Inner projections for two particles on a 4-sphere, with dipolar repulsion

Two spin-½ fermions on the surface of a 4-sphere in ℝ⁵ have H = −½(∇₁² + ∇₂²) + V, with V = 3/r³ along the chord r, for unit radius. E is the lowest level of symmetry ³D°, whose states are functions of r times (x₁y₂ − x₂y₁)(z₁ + z₂) + (x₁z₂ − x₂z₁)(y₁ + y₂).

Bounds are rounded outwards (lower ones down, upper ones up). Gaps come from the printed numbers.

Write the state as f(r) times the free state with orbital momenta 1 and 2. On f, H = 7 + K + V, and means ⟨…⟩ have the weight r⁵(4 − r²)³ on [0, 2]. Here Krᵏ = ¼k(k + 12) rᵏ − k(k + 4) rᵏ⁻², so Kr = −5/r + (13/4)r and Kr² = −12 + 7r². Its levels are 0, 7, 16, … ⟨Krᵏ⟩ = 0 and ⟨r⟩ = 1280/1001 give ⟨r⁻¹⟩ = 64/77, ⟨r²⟩ = 12/7, ⟨r³⟩ = 1024/429, ⟨r⁴⟩ = 24/7, ⟨r⁵⟩ = 12288/2431, ⟨r⁶⟩ = 160/21 and ⟨r⁷⟩ = 49152/4199.

Schwarz's inequality gives V ≥ |g⟩⟨g|/⟨g²/V⟩ for any g. Choosing g = (K − ε)f makes this weaker repulsion solvable: it lifts as many of K's levels above ε as the quadratic form G = ⟨fg⟩ + ⟨g²/V⟩ has negative directions. Try f = 1, with Kf = 0 and 1/V = r³/3:
⟨r³f²⟩ = ⟨r³⟩ = 1024/429.
So G = (1024/1287)ε² − ε, negative from 0 to 1.257. Hence E − 7 ≥ 1.256.

At ε = 1.776, one level must be lifted:
f = 1 − 11.4r + 1.67r²
g = 57/r − 21.816 − 16.8036r + 8.72408r²
⟨fg⟩ ≈ −179.5177
⟨g²/V⟩ ≈ 179.5120.
G ≈ −0.0057 < 0, so E − 7 ≥ 1.776. Bazley's projection on 1, 2, 4, 8 and 16 of K's eigenfunctions gives 1.256, 1.639, 1.762, 1.77737 and 1.77781784.

Building f from the first n of 1, r, r², …, with Rayleigh–Ritz in the same, encloses E − 7. Gaps are relative to V's shift of this level, about 1.78.
n | lower | upper | gap | time
2 | 1.749 | 1.787 | 2.1% | 9 ms
3 | 1.7760 | 1.7781 | 0.12% | 10 ms
4 | 1.77773 | 1.77791 | 0.010% | 10 ms
6 | 1.777779 | 1.777849 | 0.0039% | 20 ms
8 | 1.7778121 | 1.7778205 | 0.00047% | 30 ms
12 | 1.777818488 | 1.777818546 | 3.3×10⁻⁶% | 70 ms
So 8.777818488 ≤ E ≤ 8.777818546.